Squares of spin sums for a Heisenberg magnet on a graph of six sites and eleven bonds

Site i has spin sᵢ and spin vector Sᵢ (ħ = 1). Enclose the lowest eigenvalue E₀ of
  (a) H = S₁·S₂ + S₁·S₃ + S₂·S₄ + S₂·S₅ + S₂·S₆ + S₃·S₄ + S₃·S₅ + S₃·S₆ + S₄·S₅ + S₄·S₆ + S₅·S₆, with spin 7/2 on site 1; 1 on sites 2, 3, 4, 5 and 6
  (b) H = S₁·S₂ + S₁·S₃ + S₂·S₄ + S₂·S₅ + S₂·S₆ + S₃·S₄ + S₃·S₅ + S₃·S₆ + S₄·S₅ + S₄·S₆ + S₅·S₆, with spin 3/2 on sites 1, 4, 5 and 6; 5/2 on sites 2 and 3

Bounds are rounded outwards (lower ones down, upper ones up). Percentages come from the rounded numbers as printed, and those for product states are rounded up.

(a) Each Sᵢ² is a number, so any diagonal may be added to the matrix of couplings. The diagonal (2/3, 5, 5, 1, 1, 1) makes it positive semidefinite:
  2H + (2/3)S₁² + 5S₂² + 5S₃² + S₄² + S₅² + S₆² = (1/6)(2S₁ + 3S₂ + 3S₃)² + (S₂ + S₃ + S₄ + S₅ + S₆)² + (5/2)(S₂ − S₃)².
So E₀ ≥ −[(2/3)·(63/4) + 5·2 + 5·2 + 2 + 2 + 2]/2 = −73/4 = −18.25. Not every square can vanish:
  (2S₁ + 3S₂ + 3S₃)² ≥ 9. With A = S₁ and B = S₂ + S₃ it equals 6(A + B)² − 2A² + 3B², which is least when A + B, A and B have the spins 3/2, 7/2 and 2.
  (S₂ − S₃)² ≥ 2. With A = S₂ and B = S₃ it equals −(A + B)² + 2A² + 2B², which is least when the spins are 2, 1 and 1.
This adds [(1/6)·9 + (5/2)·2]/2, and E₀ ≥ −15.

For an upper bound, take coherent spins in a plane, with sites 1 to 6 at 0°, 180°, 180°, 60°, 300°, 0°. Each bond gives its coupling times sᵢsⱼ times a cosine. Leaving out any zeros, ⟨H⟩ = (7/2)·(−1) + (7/2)·(−1) − 1/2 − 1/2 − 1 − 1/2 − 1/2 − 1 − 1/2 + 1/2 + 1/2 = −21/2 = −10.5. For classical vectors of lengths sᵢ the same identity gives H ≥ −127/12, so no product state is more than 0.8% deeper.

To do better, take the state with
  S₁ + S₄ (spin 9/2) and S₂ + S₃ (spin 2) coupled to spin 5/2 up, with scalar product −11 and ⟨S₁ᶻ⟩ = 55/18, ⟨S₂ᶻ⟩ = ⟨S₃ᶻ⟩ = −5/7, ⟨S₄ᶻ⟩ = 55/63
  the singlet S₅·S₆ = −2
In a group of sites at its largest spin p, Sᵢ acts as sᵢ/p times the group's spin, and an inner bond gives sᵢsⱼ. The moments follow from a rule: if spins p and q are coupled to total spin S with Sᶻ = S, the first has the mean z component [S(S+1) + p(p+1) − q(q+1)]/(2S + 2). A bond between separate factors of the state gives ⟨Sᵢᶻ⟩⟨Sⱼᶻ⟩. This gives ⟨H⟩ = −77/18 − 77/18 − 11/9 − 11/9 − 2 = −13.

Hence −15 ≤ E₀ ≤ −13, a gap of 15% of the trial energy's depth below the spectrum's mean (at 0). Numerically (uncertified) E₀ ≈ −13.0000, so the lower bound has all of the slack.

(b) The diagonal (3, 8/3, 8/3, 1, 1, 1) makes the couplings positive semidefinite:
  2H + 3S₁² + (8/3)S₂² + (8/3)S₃² + S₄² + S₅² + S₆² = (1/3)(3S₁ + S₂ + S₃)² + (S₂ + S₃ + S₄ + S₅ + S₆)² + (4/3)(S₂ − S₃)².
So E₀ ≥ −[3·(15/4) + (8/3)·(35/4) + (8/3)·(35/4) + 15/4 + 15/4 + 15/4]/2 = −415/12 ≥ −34.5834. Also
  (3S₁ + S₂ + S₃)² ≥ 35/4. With A = S₁ and B = S₂ + S₃ it equals 3(A + B)² + 6A² − 2B², which is least when the spins are 5/2, 3/2 and 4.
  (S₂ + S₃ + S₄ + S₅ + S₆)² ≥ 3/4, as its spin is at least 1/2.
  (S₂ − S₃)² ≥ 5. With A = S₂ and B = S₃ it equals −(A + B)² + 2A² + 2B², which is least when the spins are 5, 5/2 and 5/2.
This adds [(1/3)·(35/4) + 3/4 + (4/3)·5]/2, and E₀ ≥ −353/12 ≥ −29.4167.

For an upper bound, take coherent spins in a plane, with sites 1 to 6 at 0°, 180°, 180°, 0°, 0°, 0°. Then ⟨H⟩ = (15/4)·(−1) + (15/4)·(−1) + (15/4)·(−1) + (15/4)·(−1) + (15/4)·(−1) + (15/4)·(−1) + (15/4)·(−1) + (15/4)·(−1) + 9/4 + 9/4 + 9/4 = −93/4 = −23.25. For classical vectors the same identity gives H ≥ −281/12, so no product state is more than 0.8% deeper.

To do better, take the state with
  S₁ + S₄ + S₅ + S₆ (spin 6) and S₂ + S₃ (spin 5) coupled to spin 1 up, with scalar product −35 and ⟨S₁ᶻ⟩ = ⟨S₄ᶻ⟩ = ⟨S₅ᶻ⟩ = ⟨S₆ᶻ⟩ = 7/8, ⟨S₂ᶻ⟩ = ⟨S₃ᶻ⟩ = −5/4
This gives ⟨H⟩ = −35/8 − 35/8 − 35/8 − 35/8 − 35/8 − 35/8 − 35/8 − 35/8 + 9/4 + 9/4 + 9/4 = −113/4 = −28.25.

Hence −29.4167 ≤ E₀ ≤ −28.25, a gap of 4.1% of the trial energy's depth below the spectrum's mean (at 0). Numerically E₀ ≈ −28.2500, so the lower bound has all of the slack.